Two-electron density-matrix bounds for the phosphonium ion (PH₄⁺), (8e, 8o)

The model geometry is Td, with these bond lengths in Å: each P–H 1.40. H is the Coulomb Hamiltonian of 8 electrons in the 8 natural orbitals of a ¹A₁ CASSCF/cc-pVDZ solution, with 5 inner orbitals (3 a₁, 1 b₁, 1 b₂) kept full. This finite model is defined by its integrals in double precision, and its lower bounds say nothing about the continuum.

Orbitals (C2v labels; main atomic weights):
1 (a₁): σ(P–H); P 3s 61%, H 1s 33%
2 (a₁): σ(P–H); P 3p 49%, H 1s 48%
3 (b₁): σ(P–H1, P–H2); P 3p 49%, H1/H2 1s 48%
4 (b₂): σ(P–H3, P–H4); P 3p 49%, H3/H4 1s 48%
5 (a₁): σ*(P–H); H 1s 60%, P 3s 36%
6 (a₁): σ*(P–H); H 1s 50%, P 3p 47%
7 (b₁): σ*(P–H1, P–H2); H1/H2 1s 50%, P 3p 47%
8 (b₂): σ*(P–H3, P–H4); H3/H4 1s 50%, P 3p 47%

The determinant Φ with occupations |22220000⟩ lies at −342.7845 hartree. E is H's lowest singlet eigenvalue, in millihartree (mEh) from there, and −E will be called the correlation energy. How closely does each positivity condition bound E, and what does it forbid?

Energy bounds are rounded outwards (lower ones down, upper ones up). The gaps and percentages that follow come from the printed numbers, and are rounded down where marked ≥.

⟨H⟩ is linear in the one- and two-electron density matrices (the moments), so its minimum under conditions that every state obeys is a lower bound, here certified in interval arithmetic. The minimizing moments are called the optimum. With annihilators a, occupations n = a†a and their total N, ⟨B†B⟩ ≥ 0 for any linear combination B of monomials aa (D), a†a† (Q) or a†a (G). For aaa (T1) or a†aa (T2), the three-electron terms cancel in ⟨B†B + BB†⟩ ≥ 0. The moments are spin-invariant, and obey the sum rules ⟨X(N − 8)⟩ = ⟨XS_z⟩ = 0 for X = 1 or a†a. So the 8 electrons form 10 singlet and 18 triplet pairs, as do the 8 holes. The 352 distinct moments fill blocks of these sizes.
operators | A₁ | A₂ | B₁ | B₂
D, Q, spin 0 | 16 | 4 | 8 | 8
D, Q, spin 1 | 8 | 4 | 8 | 8
G, spin 0 | 24 | 8 | 16 | 16
G, spin 1 | 24 | 8 | 16 | 16
T1, spin 1/2 | 52 | 32 | 42 | 42
T1, spin 3/2 | 12 | 16 | 14 | 14
T2, spin 1/2 | 160 | 96 | 128 | 128
T2, spin 3/2 | 64 | 48 | 56 | 56

H couples Φ by V = 90 mEh to a function with occupations |22020020⟩ that lies Δ = 1482 above it, so those two alone reach about Δ/2 − √(V² + Δ²/4) = −5.4. Full CI (492 ¹A₁ functions) gives a state Ψ with the leading weights |22220000⟩ 0.958, |22020020⟩ 0.0038, |22200002⟩ 0.0038, |21120110⟩ 0.0034, |21210101⟩ 0.0034, |11221100⟩ 0.0029 and occupations 1.987, 1.976, 1.976, 1.976, 0.027, 0.020, 0.020, 0.020. Ψ proves E ≤ −63.4366 and is numerically exact, so a lower bound's gap to that is its own slack. Among cheaper upper bounds, CISD (51 functions) gives −61.3, CISDT (159 functions) gives −61.64 and CISDTQ (333 functions) gives −63.412.

In the ladder, Pauli caps each spin orbital at one electron. An eigenvalue is the least value of a condition's mean square over B with coefficients of norm 1, and the last column has those below −10⁻⁵ of the next two conditions, at each optimum.
conditions | E ≥ | gap | gap over −E | seconds | eigenvalues
D | −2592 | 2528.5634 | 3986% | 0.1 | Q −1.6, G −3.6
D+Pauli | −1751 | 1687.5634 | 2660% | 0.07 | Q −0.95, G −3.0
DQ | −152.8 | 89.3634 | 141% | 0.08 | G −0.46, T1 −0.058
DG | −83.01 | 19.5734 | 31% | 0.1 | Q −0.023, T1 −0.023
DQG | −79.04 | 15.6034 | 25% | 0.2 | T1 −0.0098, T2 −0.017
DQG+T1 | −66.06 | 2.6234 | 4.1% | 0.4 | T2 −0.0015
DQG+T2 | −63.5402 | 0.1036 | 0.16% | 1.9 | –
DQG+T1+T2 | −63.5402 | 0.1036 | 0.16% | 1.4 | –

D alone lets orbital 1 [σ(P–H)] hold 3.77 electrons, and Pauli closes 33% of the D gap.

The D+Pauli optimum violates Q, for example on orbitals 3 [σ(P–H1, P–H2)] and 4 [σ(P–H3, P–H4)]. For B = a†₃↑a†₄↓, B†B = (1−n₃↑)(1−n₄↓) = 1 − n₃↑ − n₄↓ + n₃↑n₄↓ has the rounded mean 0.000 in Ψ, but −0.693 in that optimum. In all, Q closes 95% of the D+Pauli gap. Imposing this inequality alone gains next to nothing. All of Q on these 2 orbitals gives E ≥ −1741, or 0.6% of the gain from Q.

The DQ optimum violates G, for example on orbitals 4 [σ(P–H3, P–H4)] and 8 [σ*(P–H3, P–H4)]. Take B₁ = a†₈↑a₈↓ and B₂ = a†₄↑a₄↓.
rounded mean of | Ψ | DQ
B₁†B₁ = (1−n₈↑)n₈↓ = n₈↓ − n₈↑n₈↓ | 0.005 | −0.005
B₂†B₂ = (1−n₄↑)n₄↓ = n₄↓ − n₄↑n₄↓ | 0.005 | −0.005
B₁†B₂ = a†₈↓a₈↑a†₄↑a₄↓ = a†₄↑a†₈↓a₈↑a₄↓ | 0.000 | 0.018
The last column's −0.005 for B₁ is already impossible, and the cross term makes it worse. For B = B₁ − B₂, ⟨B†B⟩ = −0.005 − 0.005 − 2×0.018 = −0.046, against 0.010 in Ψ. In all, G closes 83% of the DQ gap. Imposing this 2×2 block alone gives E ≥ −152.1, or 0.9% of the gain from G. All of G on these 2 orbitals gives E ≥ −152.1, or 0.9% of that gain.

The DG optimum violates Q, for example on orbitals 3 [σ(P–H1, P–H2)], 4 [σ(P–H3, P–H4)] and 7 [σ*(P–H1, P–H2)]. Take B₁ = a†₇↑a†₇↓, B₂ = a†₄↑a†₄↓ and B₃ = a†₃↑a†₃↓.
rounded mean of | Ψ | DG
B₁†B₁ = (1−n₇↑)(1−n₇↓) = 1 − n₇↑ − n₇↓ + n₇↑n₇↓ | 0.9852 | 0.9832
B₂†B₂ = (1−n₄↑)(1−n₄↓) = 1 − n₄↑ − n₄↓ + n₄↑n₄↓ | 0.0073 | 0.0082
B₃†B₃ = (1−n₃↑)(1−n₃↓) = 1 − n₃↑ − n₃↓ + n₃↑n₃↓ | 0.0073 | 0.0082
B₁†B₂ = a₇↓a₇↑a†₄↑a†₄↓ = a†₄↑a†₄↓a₇↓a₇↑ | −0.0033 | −0.0106
B₁†B₃ = a₇↓a₇↑a†₃↑a†₃↓ = a†₃↑a†₃↓a₇↓a₇↑ | −0.0623 | −0.0716
B₂†B₃ = a₄↓a₄↑a†₃↑a†₃↓ = a†₃↑a†₃↓a₄↓a₄↑ | 0.0009 | −0.0072
For B = B₁ + 7B₂ + 9B₃, the last column gives ⟨B†B⟩ = 0.9832 + 49×0.0082 + 81×0.0082 − 14×0.0106 − 18×0.0716 − 126×0.0072 = −0.2952, against 0.8800 in Ψ. In all, Q closes 20% of the DG gap. Imposing this 3×3 block alone gains next to nothing. All of Q on these 3 orbitals gains next to nothing.

The DQG optimum violates T1, for example on orbitals 1 [σ(P–H)], 7 [σ*(P–H1, P–H2)] and 8 [σ*(P–H3, P–H4)]. For B = a₈↑a₇↓a₁↑ (braces are anticommutators), {B†, B} = n₁↑n₇↓n₈↑ + (1−n₁↑)(1−n₇↓)(1−n₈↑) = 1 − n₁↑ − n₇↓ − n₈↑ + n₁↑n₇↓ + n₁↑n₈↑ + n₇↓n₈↑ has the mean 0.004 in Ψ, but −0.002 in that optimum. In all, T1 closes 83% of the DQG gap. Imposing this inequality alone gives E ≥ −78.99, or 0.4% of the gain from T1. All of T1 on these 3 orbitals gives E ≥ −78.87, or 1.3% of that gain.

The DQG optimum violates T2, for example on orbitals 1 [σ(P–H)], 3 [σ(P–H1, P–H2)] and 4 [σ(P–H3, P–H4)]. Take B₁ = a†₁↓a₄↓a₃↑ and B₂ = a†₁↓a₄↑a₃↓.
rounded mean of | Ψ | DQG
{B₁†, B₁} = (1−n₁↓)n₃↑n₄↓ + n₁↓(1−n₃↑)(1−n₄↓) = n₁↓ − n₁↓n₃↑ − n₁↓n₄↓ + n₃↑n₄↓ | 0.0051 | −0.0006
{B₂†, B₂} = (1−n₁↓)n₃↓n₄↑ + n₁↓(1−n₃↓)(1−n₄↑) | 0.0051 | −0.0006
{B₁†, B₂} = [(1−n₁↓) + n₁↓]a†₃↑a†₄↓a₄↑a₃↓ = a†₃↑a†₄↓a₄↑a₃↓ | −0.0001 | 0.0018
The last column's −0.0006 for B₁ is already impossible, and the cross term makes it worse. For B = B₁ − B₂, ⟨B†B + BB†⟩ = −0.0006 − 0.0006 − 2×0.0018 = −0.0048, against 0.0104 in Ψ. In all, T2 closes 99.3% of the DQG gap. Imposing this 2×2 block alone gives E ≥ −78.94, or 0.6% of the gain from T2. All of T2 on these 3 orbitals gives E ≥ −78.62, or 2.7% of that gain.

The DQG+T1 optimum violates T2, for example on orbitals 1 [σ(P–H)], 5, 6 [σ*(P–H)], 7 [σ*(P–H1, P–H2)] and 8 [σ*(P–H3, P–H4)]. Take B₁ = a†₆↓a₆↑a₅↑, B₂ = a†₁↓a₅↑a₁↑, B₃ = a†₈↓a₈↑a₅↑ and B₄ = a†₇↓a₇↑a₅↑.
rounded mean of | Ψ | DQG+T1
{B₁†, B₁} = n₅↑n₆↑(1−n₆↓) + (1−n₅↑)(1−n₆↑)n₆↓ = n₆↓ + n₅↑n₆↑ − n₅↑n₆↓ − n₆↑n₆↓ | 0.00378 | 0.00393
{B₂†, B₂} = n₁↑(1−n₁↓)n₅↑ + (1−n₁↑)n₁↓(1−n₅↑) | 0.00373 | 0.00307
{B₃†, B₃} = n₅↑n₈↑(1−n₈↓) + (1−n₅↑)(1−n₈↑)n₈↓ | 0.00208 | 0.00222
{B₄†, B₄} = n₅↑n₇↑(1−n₇↓) + (1−n₅↑)(1−n₇↑)n₇↓ | 0.00208 | 0.00222
{B₁†, B₂} = −[n₅↑ + (1−n₅↑)]a†₁↓a†₆↑a₆↓a₁↑ = −a†₁↓a†₆↑a₆↓a₁↑ | −0.00026 | −0.00050
{B₁†, B₃} = [n₅↑ + (1−n₅↑)]a†₆↑a†₈↓a₈↑a₆↓ = a†₆↑a†₈↓a₈↑a₆↓ | −0.00184 | −0.00191
{B₁†, B₄} = [n₅↑ + (1−n₅↑)]a†₆↑a†₇↓a₇↑a₆↓ = a†₆↑a†₇↓a₇↑a₆↓ | −0.00184 | −0.00191
{B₂†, B₃} = −[n₅↑ + (1−n₅↑)]a†₁↑a†₈↓a₈↑a₁↓ = −a†₁↑a†₈↓a₈↑a₁↓ | −0.00026 | −0.00050
{B₂†, B₄} = −[n₅↑ + (1−n₅↑)]a†₁↑a†₇↓a₇↑a₁↓ = −a†₁↑a†₇↓a₇↑a₁↓ | −0.00026 | −0.00050
{B₃†, B₄} = [n₅↑ + (1−n₅↑)]a†₇↓a†₈↑a₈↓a₇↑ = a†₇↓a†₈↑a₈↓a₇↑ | −0.00014 | −0.00020
For B = 2B₁ + B₂ + 2B₃ + 2B₄, the last column gives ⟨B†B + BB†⟩ = 4×0.00393 + 0.00307 + 4×0.00222 + 4×0.00222 − 4×0.00050 − 8×0.00191 − 8×0.00191 − 4×0.00050 − 4×0.00050 − 8×0.00020 = −0.00161, against 0.00181 in Ψ. In all, T2 closes 96% of the DQG+T1 gap. Imposing this 4×4 block alone gives E ≥ −66.03, or 1.2% of the gain from T2. All of T2 on these 5 orbitals gives E ≥ −65.95, or 4.4% of that gain.

The optima's moments, here and above, are uncertified. In this selection, n with no arrow counts both spins, and S is an orbital's spin.
rounded mean of | Ψ | DQG+T1+T2 | DQG+T1 | DQG | DQ
n₁ | 1.987 | 1.987 | 1.987 | 1.975 | 1.955
n₂, n₃, n₄ | 1.976 | 1.976 | 1.974 | 1.973 | 1.955
n₅ | 0.027 | 0.027 | 0.028 | 0.026 | 0.045
n₆, n₇, n₈ | 0.020 | 0.020 | 0.021 | 0.026 | 0.045
a†₇↑a†₇↓a₃↓a₃↑ | −0.062 | −0.062 | −0.065 | −0.069 | −0.145
a†₆↑a†₆↓a₂↓a₂↑ | −0.041 | −0.041 | −0.041 | −0.022 | −0.098
a†₅↑a†₅↓a₂↓a₂↑ | −0.036 | −0.036 | −0.040 | −0.048 | −0.050
S₂·S₃ | −0.005 | −0.005 | −0.004 | −0.005 | −0.015
S₅·S₆ | −0.004 | −0.004 | −0.004 | −0.003 | −0.010

So −63.5402 ≤ E ≤ −63.4366. CISD provably holds at least 61.3/79.04 ≥ 77.5% of the correlation energy by DQG, and 61.3/63.5402 ≥ 96.4% by DQG+T1+T2.